The third electron miniband of a GaAs/AlGaAs superlattice with five layers in 13.8 nm

At zero in-plane momentum, an electron's envelope u(z) has H = −(d/dz) p (d/dz) + V, with p = (38.1/m) meV nm² for a relative mass m. These model layers repeat without end:

layer | material | d (nm) | V (meV) | m
1 | Al0.4Ga0.6As | 2.5 | 330 | 0.1
2 | GaAs | 3.5 | 0 | 0.067
3 | Al0.1Ga0.9As | 3 | 85 | 0.075
4 | Al0.4Ga0.6As | 0.8 | 330 | 0.1
5 | GaAs | 4 | 0 | 0.067

Enclose miniband 3 for all Bloch vectors, in meV.

All bounds are rounded outwards (lower ones down, upper ones up). Widths, gaps and percentages come from the printed bounds.

A free (Neumann) cut lets u jump, so it can only lower the levels. A hard (Dirichlet) one forces u = 0, and can only raise them. Neither leaves any dependence on the Bloch vector. Cutting all five interfaces leaves boxes with levels V + p(jπ/d)², from j = 0 if free and j = 1 if hard. Here p ≈ 381.0, 568.7, 508.0, 381.0, 568.7 and pπ²/d² ≈ 601.7, 458.2, 557.1, 5875, 350.8. Rounded outwards, the free levels start 0, 0, 85, 330 and the hard ones 351, 459, 643, 932.

Cutting through the middles of layers 1 and 4 leaves two wells.

between layers | lowest free levels ≥ | lowest hard levels ≤
1 and 4 | 73.6, 218.5, 460.7 | 103.0, 360.8, 739.3
4 and 1 | 67.3, 341.2 | 164.2, 671.8

Sorted, these put miniband 3 in [218.5, 360.8] and miniband 4 above 341.2, which doesn't separate them.

Each level is certified by a count. A layer's solution with end values u and w gives ⟨H − E⟩ = a(u² + w²) − 2buw, where q = √(|E − V|/p), a = pq cot qd and b = pq/sin qd (hyperbolic if E < V). Adding these forms gives an exact Schur complement, a cyclic matrix in which neighbouring interfaces couple by −b (the last by +b if u is antiperiodic). So the levels below E number Σ ⌊qd/π⌋, over layers with E > V, plus that matrix's negative pivots (Wittrick–Williams).

By Floquet theory the bottom of miniband 3 is the third periodic level. At E = 258.4, with p and q unrounded in the later columns:

layer | E − V | q | qd | a | b
1 | −71.6 | 0.4335 | 1.084 | 207.86 | 126.20
2 | 258.4 | 0.6741 | 2.359 | −385.74 | 543.82
3 | 173.4 | 0.5842 | 1.753 | −54.60 | 301.78
4 | −71.6 | 0.4335 | 0.347 | 495.19 | 466.84
5 | 258.4 | 0.6741 | 2.696 | −803.35 | 890.12

From the interface before layer 1, the diagonal is −595.49, −177.88, −440.34, 440.59, −308.16 and the corner entry −890.12. These rounded entries have pivots −595, −151, 1516, 381, 1.9, of the same signs as the exact ones, so the count is 0 + 2 = 2 and the bottom is above 258.4.

The top of miniband 3 is the third antiperiodic level. At E = 300.7:

layer | E − V | q | qd | a | b
1 | −29.3 | 0.2773 | 0.693 | 176.07 | 140.84
2 | 300.7 | 0.7272 | 2.545 | −609.04 | 736.16
3 | 215.7 | 0.6516 | 1.955 | −133.77 | 357.03
4 | −29.3 | 0.2773 | 0.222 | 484.04 | 472.37
5 | 300.7 | 0.7272 | 2.909 | −1743.48 | 1791.85

From the interface before layer 1, the diagonal is −1567.41, −432.97, −742.81, 350.27, −1259.44 and the corner entry 1791.85. These rounded entries have pivots −1567, −420, 547, 117, −4.3, of the same signs as the exact ones, so the count is 0 + 3 = 3 and the top is below 300.7.

Bisecting on the same count gives the levels for each choice of cut:

cut at | bottom ≥ | top ≤ | excess over the last row's width | time
every interface | 85 | 643 | 1224% | –
every barrier | 218.5 | 360.8 | 238% | 0.5 s
middle of layer 1 only | 257.6 | 302.2 | 5.9% | 86 ms on average
middle of layer 2 only | 134 | 394 | 517% | –
middle of layer 3 only | 237 | 395 | 275% | –
middle of layer 4 only | 230 | 332 | 142% | –
middle of layer 5 only | 124 | 389 | 529% | –
no cut | 258.49 | 300.62 | – | 71 ms

The free cut in layer 4 loses about 28 at the bottom. Adding γu² just after it and subtracting γu² just before it changes nothing in the uncut crystal, but makes the bound 250.83 at γ = −110, 258.49 at γ = −220 and 228.01 at γ = −430 meV nm. These γ are chosen from the uncut crystal's edge state, as about half, once and twice its p(du/dz)/u ≈ −217 there.

With no cut, the bottom is also at most 258.50 and the top at least 300.61, so the width lies in [42.11, 42.13]. Miniband 2 ends in [124.52, 124.53], so the gap below lies in [133.96, 133.98]. Miniband 4 starts in [398.37, 398.38], so the gap above lies in [97.75, 97.77].